# A lower bound from local energies: 6 electrons in 4 orbitals of CuH₂⁻

CuH₂⁻, bent to 120°. It lies in the yz plane. Bond lengths in Å: Cu–H2, Cu–H3 1.51. We keep 6 electrons in 4 atom-centred combinations of RHF/def2-SVP orbitals, and freeze the other 26. They are 1 = dxz(Cu), 2 = s(Cu), 3 = s(H2), 4 = s(H3). Only the Coulomb integrals (pp|qq) are kept, and the mean field of the others is included in h.

H = Σ h_pq E_pq + ½ Σ (pq|rs) (E_pq E_rs − δ_qr E_ps), where E_pq = a†_p↑ a_q↑ + a†_p↓ a_q↓. It is defined by these rounded integrals, in units of 5 millihartree, with h_pq = h_qp and (pq|rs) = (qp|rs) = (rs|pq). Any others are zero.
h11 = −523, h22 = −311, h33 = −336, h44 = −336, h23 = −31, h24 = −31, h34 = 10
(11|11) = 205, (11|22) = 82, (11|33) = 65, (11|44) = 65, (22|22) = 60, (22|33) = 53, (22|44) = 53, (33|33) = 121, (33|44) = 42, (44|44) = 121

Proved bounds are rounded outwards, and the gaps between them come from the printed numbers. Means, estimates and other approximate numbers below are rounded one at a time, so a list of them can miss its exact total in the last digit, and one that shows as zero may just be small. The bounds and gains that are used to compare choices come from unrounded coefficients, so a proof with rounded ones can differ from them. Choices that are combined are tuned again together, so their gains do not simply add.

The aim is to bound the lowest energy E with three up and three down electrons from below, using only a guess at the sizes of the ground state's amplitudes.

## A trial state

For an upper bound use a Gutzwiller state ψ. Start from the determinant with these molecular orbitals, given as unnormalized combinations of orbitals 1 to 4:
two electrons in each of (1, 0, 0, 0), (0, 2, 5, 0) and (0, 2, 0, 5)
Expand it in occupations of the original orbitals, and multiply each term by g_p for every doubly occupied p, with g = (1, 1, 0.6, 0.6).
Let z1 be the number of electrons in orbital 1 minus one, m1 its up electrons minus its down electrons, and so on. Summing exactly over the determinants of ψ gives, after rounding,
⟨z⟩ ≈ (1.00, −0.14, 0.57, 0.57)
⟨z²⟩ ≈ (1.00, 0.46, 0.61, 0.61)
The off-diagonal elements of h contribute −93.56 to its energy and the rest of H −1241.07, both rounded up, so E ≤ −1334.63.

## One square for each pair of determinants

Choose any positive number u_I for each determinant I. If H connects I and J by the element t, take the vector v = u_J |I⟩ ± u_I |J⟩, with the sign of t. The nonnegative operator |t| v v†/(u_I u_J) has that same element, and has |t| u_J/u_I and |t| u_I/u_J on its diagonal. Subtracting one of these for every such pair leaves a diagonal operator, with the values
e_I = H_II − Σ_J |H_IJ| u_J/u_I, summed over J ≠ I.
So E is at least the lowest of these local energies, which is Barta's inequality. The off-diagonal elements of H are the h_pq, for an electron that moves between p and q. Measure the local energies from −1255, the lowest H_II, and write a determinant by what each orbital holds.

Taking every u = 1 gives Gershgorin's bound.

The lowest local energies are those of these determinants, and of any with the same sum:
|2022⟩: 0 − 4·31 = −124
|2↑2↓⟩: 13 − 3·31 − 10 = −90
|22↑↓⟩: 22 − 2·31 − 2·10 = −60
So E ≥ −1255 − 124 = −1379. The mean local energy, weighted by u², is about −25.81.
That mean is the energy of u itself when the signs are ignored, so no choice of u can give a bound above it.

## Improving the guess

Raising u for a determinant raises its own local energy and lowers its neighbours'. So u should grow where the local energy is lowest. Take u to be a product of factors g^f, like a Jastrow factor, where each f is a simple function of the occupations. These are the families to try:
- each orbital's charge: z1, z2, z3, z4
- Gutzwiller factors: z1², z2², z3², z4²
- spins across the strong hops: m2 m3, m2 m4, m3 m4
- charges across the strong hops: z2 z3, z2 z4, z3 z4
- both ends of a strong hop charged: z2² z3², z2² z4², z3² z4²
- other pairs of charges: z1 z2, z1 z3, z1 z4
A family is promising if it accounts for much of the variation in the local energy. So each round shows the share of its variance, weighted by u², that a least-squares fit gains from the family. But the bound depends only on the lowest local energies, so a family helps only if it tells those determinants from their neighbours. The last column is the lowest local energy with that family added, when all the g are tuned to make it highest (computed, not proved). We take the best by that column, for up to four rounds. After each choice we tune the g with a preference for values near 1, round them, and then adjust them in steps of 0.01 to raise the bound. That preference, as well as the rounding, can leave the bound below the value in the table.

## Round 1

| family | share of the variance | lowest local energy |
| --- | --- | --- |
| each orbital's charge | 78% | −86.7 |
| Gutzwiller factors | 41% | −98.0 |
| spins across the strong hops | 37% | −98.0 |
| charges across the strong hops | 62% | −86.2 |
| both ends of a strong hop charged | 31% | −102.8 |
| other pairs of charges | 90% | −86.7 |

Take charges across the strong hops. Tuning, rounding and adjusting the g gives
u = 1.26^(z2 z3) · 1.26^(z2 z4) · 2.28^(z3 z4)

The lowest local energies are those of these determinants, and of any with the same sum, where the ratios are shown rounded:
|2022⟩: 0 − 124·0.6963 ≈ −86.34
|2↑2↓⟩: 13 − 31·1.4361 − 41·1.0000 − 31·0.4386 ≈ −86.12
|2202⟩: 101 − 82·2.28 ≈ −85.96
So E ≥ −1255 − 86.35 = −1341.35. The mean local energy, weighted by u², is about 43.72.

## Round 2

| family | share of the variance | lowest local energy |
| --- | --- | --- |
| each orbital's charge | 1% | −79.7 |
| Gutzwiller factors | 3% | −79.7 |
| spins across the strong hops | 1% | −79.7 |
| both ends of a strong hop charged | 2% | −86.2 |
| other pairs of charges | 4% | −79.7 |

Take each orbital's charge. Tuning, rounding and adjusting the g gives
u = 1.24^(z2 z3) · 1.24^(z2 z4) · 1.65^(z3 z4) · 0.78^(z2) · 1.13^(z3) · 1.13^(z4)

The lowest local energies are those of these determinants, and of any with the same sum, where the ratios are shown rounded:
|2022⟩: 0 − 124·0.6432 ≈ −79.76
|22↑↓⟩: 22 − 62·1.4487 − 20·0.6061 ≈ −79.94
|2202⟩: 101 − 62·2.3904 − 20·1.6500 ≈ −80.20
So E ≥ −1255 − 80.21 = −1335.21. The mean local energy, weighted by u², is about 11.31.

## Round 3

| family | share of the variance | lowest local energy |
| --- | --- | --- |
| Gutzwiller factors | 5% | −79.7 |
| spins across the strong hops | 0% | −79.7 |
| both ends of a strong hop charged | 5% | −79.7 |
| other pairs of charges | 5% | −79.7 |

None of these beats the previous table's best by more than 2 millihartree, so stop.

## Where the slack is

The bound is about 0.58 below the upper bound. In ψ the squares account for 0.06 of that, and local energies above the lowest for 0.52. A perfect u would give about −1334.70 (computed, not proved), which is the lowest energy if every off-diagonal element of H is made negative. That is E itself, to these digits, so the fermions' signs cost nothing here.

## Result

So −1335.21 ≤ E ≤ −1334.63 is proved for this Hamiltonian. The window is 0.58 wide (about 2.9 millihartree). Diagonalizing in floating point gives E ≈ −1334.70, which isn't part of the proof.

# The same method for 6 electrons in 4 orbitals of CuH₂⁻ with its Cu–H2 and Cu–H3 bonds stretched to 2.05 Å

CuH₂⁻, bent to 120°, with its Cu–H2 and Cu–H3 bonds stretched from 1.51 to 2.05 Å. It lies in the yz plane. We keep 6 electrons in 4 atom-centred combinations of RHF/def2-SVP orbitals, and freeze the other 26. They are 1 = dxz(Cu), 2 = s(Cu), 3 = s(H2), 4 = s(H3). Only the Coulomb integrals (pp|qq) are kept, and the mean field of the others is included in h.

H = Σ h_pq E_pq + ½ Σ (pq|rs) (E_pq E_rs − δ_qr E_ps), where E_pq = a†_p↑ a_q↑ + a†_p↓ a_q↓. It is defined by these rounded integrals, in units of 5 millihartree, with h_pq = h_qp and (pq|rs) = (qp|rs) = (rs|pq). Any others are zero.
h11 = −478, h22 = −287, h33 = −283, h44 = −283, h23 = −20, h24 = −20, h34 = 8
(11|11) = 204, (11|22) = 77, (11|33) = 51, (11|44) = 51, (22|22) = 58, (22|33) = 46, (22|44) = 46, (33|33) = 112, (33|44) = 32, (44|44) = 112

The aim is to bound the lowest energy E with three up and three down electrons from below, using only a guess at the sizes of the ground state's amplitudes.

## A trial state

For an upper bound use a Gutzwiller state ψ. Start from the determinant with these molecular orbitals, given as unnormalized combinations of orbitals 1 to 4:
two electrons in each of (1, 0, 0, 0), (0, 3, 10, −1) and (0, 3, −1, 10)
Expand it in occupations of the original orbitals, and multiply each term by g_p for every doubly occupied p, with g = (1, 1, 0.5, 0.5).
Summing exactly over the determinants of ψ gives, after rounding,
⟨z⟩ ≈ (1.00, −0.15, 0.58, 0.58)
⟨z²⟩ ≈ (1.00, 0.46, 0.61, 0.61)
The off-diagonal elements of h contribute −60.618 to its energy and the rest of H −1113.433, both rounded up, so E ≤ −1174.05.

## One square for each pair of determinants

The off-diagonal elements of H are the h_pq, for an electron that moves between p and q. Measure the local energies from −1124, the lowest H_II, and write a determinant by what each orbital holds.

Taking every u = 1 gives Gershgorin's bound.

The lowest local energies are those of these determinants, and of any with the same sum:
|2022⟩: 0 − 4·20 = −80
|2↑2↓⟩: 10 − 3·20 − 8 = −58
|22↑↓⟩: 18 − 2·20 − 2·8 = −38
So E ≥ −1124 − 80 = −1204. The mean local energy, weighted by u², is about −3.25.

## Improving the guess

Take u to be a product of factors g^f, like a Jastrow factor, where each f is a simple function of the occupations. These are the families to try:
- each orbital's charge: z1, z2, z3, z4
- Gutzwiller factors: z1², z2², z3², z4²
- spins across the strong hops: m2 m3, m2 m4, m3 m4
- charges across the strong hops: z2 z3, z2 z4, z3 z4
- both ends of a strong hop charged: z2² z3², z2² z4², z3² z4²
- other pairs of charges: z1 z2, z1 z3, z1 z4
The last column is the lowest local energy with that family added, when all the g are tuned to make it highest (computed, not proved).

## Round 1

| family | share of the variance | lowest local energy |
| --- | --- | --- |
| each orbital's charge | 69% | −55.6 |
| Gutzwiller factors | 41% | −63.3 |
| spins across the strong hops | 35% | −63.3 |
| charges across the strong hops | 54% | −54.6 |
| both ends of a strong hop charged | 36% | −66.3 |
| other pairs of charges | 88% | −55.6 |

Take charges across the strong hops. Tuning, rounding and adjusting the g gives
u = 1.36^(z2 z3) · 1.36^(z2 z4) · 2.71^(z3 z4)

The lowest local energies are those of these determinants, and of any with the same sum, where the ratios are shown rounded:
|2022⟩: 0 − 80·0.6825 ≈ −54.60
|2↑2↓⟩: 10 − 20·1.4652 − 28·1.0000 − 20·0.3690 ≈ −54.68
|2202⟩: 98 − 56·2.71 ≈ −53.76
So E ≥ −1124 − 54.69 = −1178.69. The mean local energy, weighted by u², is about 86.49.

## Round 2

| family | share of the variance | lowest local energy |
| --- | --- | --- |
| each orbital's charge | 1% | −50.1 |
| Gutzwiller factors | 3% | −50.1 |
| spins across the strong hops | 1% | −50.1 |
| both ends of a strong hop charged | 2% | −54.6 |
| other pairs of charges | 3% | −50.1 |

Take each orbital's charge. Tuning, rounding and adjusting the g gives
u = 1.35^(z2 z3) · 1.35^(z2 z4) · 1.94^(z3 z4) · 0.76^(z2) · 1.14^(z3) · 1.14^(z4)

The lowest local energies are those of these determinants, and of any with the same sum, where the ratios are shown rounded:
|2022⟩: 0 − 80·0.6263 ≈ −50.10
|2↑2↓⟩: 10 − 20·1.5967 − 20·0.6667 − 8·1.0000 − 20·0.3436 ≈ −50.14
|22↑↓⟩: 18 − 40·1.5000 − 16·0.5155 ≈ −50.25
So E ≥ −1124 − 50.25 = −1174.25. The mean local energy, weighted by u², is about 53.35.

## Round 3

| family | share of the variance | lowest local energy |
| --- | --- | --- |
| Gutzwiller factors | 5% | −50.1 |
| spins across the strong hops | 0% | −50.1 |
| both ends of a strong hop charged | 5% | −50.1 |
| other pairs of charges | 5% | −50.1 |

None of these beats the previous table's best by more than 2 millihartree, so stop.

## Where the slack is

The bound is about 0.20 below the upper bound. In ψ the squares account for 0.07 of that, and local energies above the lowest for 0.13. A perfect u would give about −1174.12 (computed, not proved), which is the lowest energy if every off-diagonal element of H is made negative. That is E itself, to these digits, so the fermions' signs cost nothing here.

## Result

So −1174.25 ≤ E ≤ −1174.05 is proved for this Hamiltonian. The window is 0.20 wide (about 1.0 millihartree). Diagonalizing in floating point gives E ≈ −1174.12, which isn't part of the proof.

# The same method for 6 electrons in 4 orbitals of CuH₂⁻ with its Cu–H2 and Cu–H3 bonds stretched to 3.50 Å

CuH₂⁻, bent to 120°, with its Cu–H2 and Cu–H3 bonds stretched from 1.51 to 3.50 Å. It lies in the yz plane. We keep 6 electrons in 4 atom-centred combinations of RHF/def2-SVP orbitals, and freeze the other 26. They are 1 = dxz(Cu), 2 = s(Cu), 3 = s(H2), 4 = s(H3). Only the Coulomb integrals (pp|qq) are kept, and the mean field of the others is included in h. Off-diagonal elements of h that are smaller than 20 millihartree are dropped.

H = Σ h_pq E_pq + ½ Σ (pq|rs) (E_pq E_rs − δ_qr E_ps), where E_pq = a†_p↑ a_q↑ + a†_p↓ a_q↓. It is defined by these rounded integrals, in units of 5 millihartree, with h_pq = h_qp and (pq|rs) = (qp|rs) = (rs|pq). Any others are zero.
h11 = −434, h22 = −248, h33 = −209, h44 = −209, h23 = −6, h24 = −6
(11|11) = 204, (11|22) = 71, (11|33) = 31, (11|44) = 31, (22|22) = 53, (22|33) = 31, (22|44) = 31, (33|33) = 103, (33|44) = 19, (44|44) = 103

The aim is to bound the lowest energy E with three up and three down electrons from below, using only a guess at the sizes of the ground state's amplitudes.

## A trial state

For an upper bound use a Gutzwiller state ψ. Start from the determinant with these molecular orbitals, given as unnormalized combinations of orbitals 1 to 4:
two electrons in each of (1, 0, 0, 0), (0, 7, 50, −2) and (0, 7, −2, 50)
Expand it in occupations of the original orbitals, and multiply each term by g_p for every doubly occupied p, with g = (1, 0.9, 0.15, 0.15).
Summing exactly over the determinants of ψ gives, after rounding,
⟨z⟩ ≈ (1.00, 0.08, 0.46, 0.46)
⟨z²⟩ ≈ (1.00, 0.40, 0.47, 0.47)
The off-diagonal elements of h contribute −14.745 to its energy and the rest of H −974.735, both rounded up, so E ≤ −989.48.

## One square for each pair of determinants

The off-diagonal elements of H are the h_pq, for an electron that moves between p and q. Measure the local energies from −977, the lowest H_II, and write a determinant by what each orbital holds.

Taking every u = 1 gives Gershgorin's bound.

The lowest local energies are those of these determinants, and of any with the same sum:
|2↑2↓⟩: 0 − 3·6 = −18
|22↑↓⟩: 3 − 2·6 = −9
|2022⟩: 7 − 4·6 = −17
So E ≥ −977 − 18 = −995. The mean local energy, weighted by u², is about 30.19.

## Improving the guess

Take u to be a product of factors g^f, like a Jastrow factor, where each f is a simple function of the occupations. These are the families to try:
- each orbital's charge: z1, z2, z3, z4
- Gutzwiller factors: z1², z2², z3², z4²
- spins across the strong hops: m2 m3, m2 m4
- charges across the strong hops: z2 z3, z2 z4
- both ends of a strong hop charged: z2² z3², z2² z4²
- other pairs of charges: z1 z2, z1 z3, z1 z4, z3 z4
The last column is the lowest local energy with that family added, when all the g are tuned to make it highest (computed, not proved).

## Round 1

| family | share of the variance | lowest local energy |
| --- | --- | --- |
| each orbital's charge | 56% | −17.0 |
| Gutzwiller factors | 46% | −16.2 |
| spins across the strong hops | 21% | −17.6 |
| charges across the strong hops | 37% | −17.8 |
| both ends of a strong hop charged | 35% | −17.7 |
| other pairs of charges | 84% | −15.8 |

Take other pairs of charges. Tuning, rounding and adjusting the g gives
u = 0.74^(z1 z2) · 1.16^(z1 z3) · 1.16^(z1 z4) · 0.67^(z3 z4)

The lowest local energies are those of these determinants, and of any with the same sum, where the ratios are shown rounded:
|2↑2↓⟩: 0 − 6·1.05 − 6·0.95 − 6·0.64 ≈ −15.84
|22↑↓⟩: 3 − 12·1.5676 ≈ −15.81
|2022⟩: 7 − 24·0.9521 ≈ −15.85
So E ≥ −977 − 15.86 = −992.86. The mean local energy, weighted by u², is about 20.34.

## Round 2

| family | share of the variance | lowest local energy |
| --- | --- | --- |
| each orbital's charge | 12% | −15.8 |
| Gutzwiller factors | 24% | −12.7 |
| spins across the strong hops | 4% | −12.7 |
| charges across the strong hops | 21% | −12.7 |
| both ends of a strong hop charged | 14% | −12.7 |

Take Gutzwiller factors. Tuning, rounding and adjusting the g gives
u = 0.75^(z1 z2) · 1.15^(z1 z3) · 1.15^(z1 z4) · 1.89^(z3 z4) · 0.7^(z2²) · 0.6^(z3²) · 0.6^(z4²)

The lowest local energies are those of these determinants, and of any with the same sum, where the ratios are shown rounded:
|2↑2↓⟩: 0 − 6·1.217 − 6·0.761 − 6·0.145 ≈ −12.74
|22↑↓⟩: 3 − 12·1.3143 ≈ −12.77
|2022⟩: 7 − 24·0.8216 ≈ −12.72
So E ≥ −977 − 12.78 = −989.78. The mean local energy, weighted by u², is about 15.65.

## Round 3

| family | share of the variance | lowest local energy |
| --- | --- | --- |
| each orbital's charge | 0% | −12.7 |
| spins across the strong hops | 0% | −12.7 |
| charges across the strong hops | 0% | −12.7 |
| both ends of a strong hop charged | 0% | −12.7 |

None of these beats the previous table's best by more than 2 millihartree, so stop.

## Where the slack is

The bound is about 0.30 below the upper bound. In ψ the squares account for 0.17 of that, and local energies above the lowest for 0.13. A perfect u would give about −989.65 (computed, not proved), which is the lowest energy if every off-diagonal element of H is made negative. That is E itself, to these digits, so the fermions' signs cost nothing here.

## Result

So −989.78 ≤ E ≤ −989.48 is proved for this Hamiltonian. The window is 0.30 wide (about 1.5 millihartree). Diagonalizing in floating point gives E ≈ −989.65, which isn't part of the proof.

# The same method for one Al–N π bond and two unpaired electrons of AlN at 1.48 Å

AlN, with its nuclei 1.48 Å apart along z. We keep 4 electrons in 4 atom-centred combinations of ROHF/cc-pVDZ orbitals of the triplet, and freeze the other 16. They are 1 = px(Al), 2 = px(N), 3 = py(N), 4 = pz(N). Only the Coulomb integrals (pp|qq) and the larger exchange integrals (pq|pq) are kept, and the mean field of the others is included in h.

H = Σ h_pq E_pq + ½ Σ (pq|rs) (E_pq E_rs − δ_qr E_ps), where E_pq = a†_p↑ a_q↑ + a†_p↓ a_q↓. It is defined by these rounded integrals, in units of 10 millihartree, with h_pq = h_qp and (pq|rs) = (qp|rs) = (rs|pq). Any others are zero.
h11 = −97, h22 = −220, h33 = −218, h44 = −213, h12 = −11
(11|11) = 32, (11|22) = 27, (11|33) = 26, (11|44) = 26, (22|22) = 69, (22|33) = 60, (22|44) = 58, (33|33) = 64, (33|44) = 56, (44|44) = 62
(23|23) = 3, (24|24) = 3, (34|34) = 3

The aim is to bound the lowest energy E with three up and one down electron from below, using only a guess at the sizes of the ground state's amplitudes.

## A trial state

For an upper bound use a Gutzwiller state ψ. Start from the determinant with these molecular orbitals, given as unnormalized combinations of orbitals 1 to 4:
two electrons in (7, 20, 0, 0)
one up electron in each of (0, 0, 1, 0) and (0, 0, 0, 1)
Expand it in occupations of the original orbitals, and multiply each term by g_p for every doubly occupied p, with g = (0.7, 0.75, 1, 1).
Summing exactly over the determinants of ψ gives, after rounding,
⟨z⟩ ≈ (−0.68, 0.68, 0.00, 0.00)
⟨z²⟩ ≈ (0.70, 0.70, 0.00, 0.00)
The off-diagonal elements of h contribute −15.794 to its energy and the rest of H −512.839, both rounded up, so E ≤ −528.63.

## One square for each pair of determinants

The off-diagonal elements of H are the h_pq, for an electron that moves between p and q, and the exchange integrals (pq|pq), for two opposite spins that change places or a pair that moves. Measure the local energies from −524, the lowest H_II, and write a determinant by what each orbital holds.

Taking every u = 1 gives Gershgorin's bound.

The lowest local energies are those of these determinants, and of any with the same sum:
|0↑2↑⟩: 0 − 11 = −11
|0↑↑2⟩: 1 − 11 = −10
|02↑↑⟩: 5 − 2·11 = −17
So E ≥ −524 − 17 = −541. The mean local energy, weighted by u², is about 22.19.

## Improving the guess

Take u to be a product of factors g^f, like a Jastrow factor, where each f is a simple function of the occupations. These are the families to try:
- each orbital's charge: z1, z2, z3, z4
- Gutzwiller factors: z1², z2², z3², z4²
- each orbital's spin: m1, m2, m3, m4
- spins across the strong hops: m1 m2
- charges across the strong hops: z1 z2
- both ends of a strong hop charged: z1² z2²
- other pairs of charges: z1 z3, z2 z3, z2 z4, z3 z4
- other coupled spins: m2 m3, m2 m4, m3 m4
The last column is the lowest local energy with that family added, when all the g are tuned to make it highest (computed, not proved).

## Round 1

| family | share of the variance | lowest local energy |
| --- | --- | --- |
| each orbital's charge | 86% | −6.6 |
| Gutzwiller factors | 11% | −10.7 |
| each orbital's spin | 4% | −17.0 |
| spins across the strong hops | 5% | −12.1 |
| charges across the strong hops | 0% | −11.0 |
| both ends of a strong hop charged | 0% | −11.0 |
| other pairs of charges | 4% | −17.0 |
| other coupled spins | 3% | −17.0 |

Take each orbital's charge. Tuning, rounding and adjusting the g gives
u = 0.73^(z1) · 1.38^(z2)

The lowest local energies are those of these determinants, and of any with the same sum, where the ratios are shown rounded:
|02↑↑⟩: 5 − 22·0.529 ≈ −6.64
|↓↑↑↑⟩: 20 − 11·1.890 − 11·0.529 ≈ −6.61
|↑↓↑↑⟩: 26 − 11·1.890 − 6·1.000 − 11·0.529 ≈ −6.61
So E ≥ −524 − 6.64 = −530.64. The mean local energy, weighted by u², is about 12.26.

## Round 2

| family | share of the variance | lowest local energy |
| --- | --- | --- |
| Gutzwiller factors | 17% | −5.5 |
| each orbital's spin | 12% | −5.6 |
| spins across the strong hops | 11% | −5.5 |
| charges across the strong hops | 0% | −5.5 |
| both ends of a strong hop charged | 0% | −5.5 |
| other pairs of charges | 8% | −6.6 |
| other coupled spins | 8% | −5.6 |

Take spins across the strong hops. Tuning, rounding and adjusting the g gives
u = 0.47^(z1) · 1.37^(z2) · 1.52^(z3) · 1.02^(z4) · 0.71^(m1 m2)

The lowest local energies are those of these determinants, and of any with the same sum, where the ratios are shown rounded:
|02↑↑⟩: 5 − 22·0.4832 ≈ −5.63
|↑02↑⟩: 29 − 11·2.915 − 3·0.812 ≈ −5.50
|↑0↑2⟩: 32 − 11·2.915 − 3·1.804 ≈ −5.48
So E ≥ −524 − 5.64 = −529.64. The mean local energy, weighted by u², is about 0.70.

## Round 3

| family | share of the variance | lowest local energy |
| --- | --- | --- |
| Gutzwiller factors | 22% | −5.5 |
| each orbital's spin | 18% | −5.0 |
| charges across the strong hops | 18% | −5.5 |
| both ends of a strong hop charged | 18% | −5.5 |
| other pairs of charges | 9% | −5.5 |
| other coupled spins | 13% | −4.8 |

Take other coupled spins. Tuning, rounding and adjusting the g gives
u = 0.45^(z1) · 1.27^(z2) · 1.34^(z3) · 1.3^(z4) · 0.78^(m1 m2) · 1.09^(m2 m3) · 1.78^(m3 m4)

The lowest local energies are those of these determinants, and of any with the same sum, where the ratios are shown rounded:
|02↑↑⟩: 5 − 11·0.495 − 11·0.417 ≈ −5.03
|↓↑↑↑⟩: 20 − 11·2.01957 − 11·0.25356 ≈ −5.00
|↑↓↑↑⟩: 26 − 11·2.3995 − 11·0.3013 − 3·0.2281 − 3·0.1920 ≈ −4.97
So E ≥ −524 − 5.04 = −529.04. The mean local energy, weighted by u², is about −2.30.

## Round 4

| family | share of the variance | lowest local energy |
| --- | --- | --- |
| Gutzwiller factors | 13% | −4.8 |
| each orbital's spin | 4% | −4.8 |
| charges across the strong hops | 4% | −4.8 |
| both ends of a strong hop charged | 4% | −4.8 |
| other pairs of charges | 7% | −4.8 |

None of these beats the previous table's best by more than 2 millihartree, so stop.

## Where the slack is

The bound is about 0.41 below the upper bound. In ψ the squares account for 0.27 of that, and local energies above the lowest for 0.14. A perfect u would give about −528.82 (computed, not proved), which is the lowest energy if every off-diagonal element of H is made negative. That is E itself, to these digits, so the fermions' signs cost nothing here.

## Result

So −529.04 ≤ E ≤ −528.63 is proved for this Hamiltonian. The window is 0.41 wide (about 4.1 millihartree). Diagonalizing in floating point gives E ≈ −528.82, which isn't part of the proof.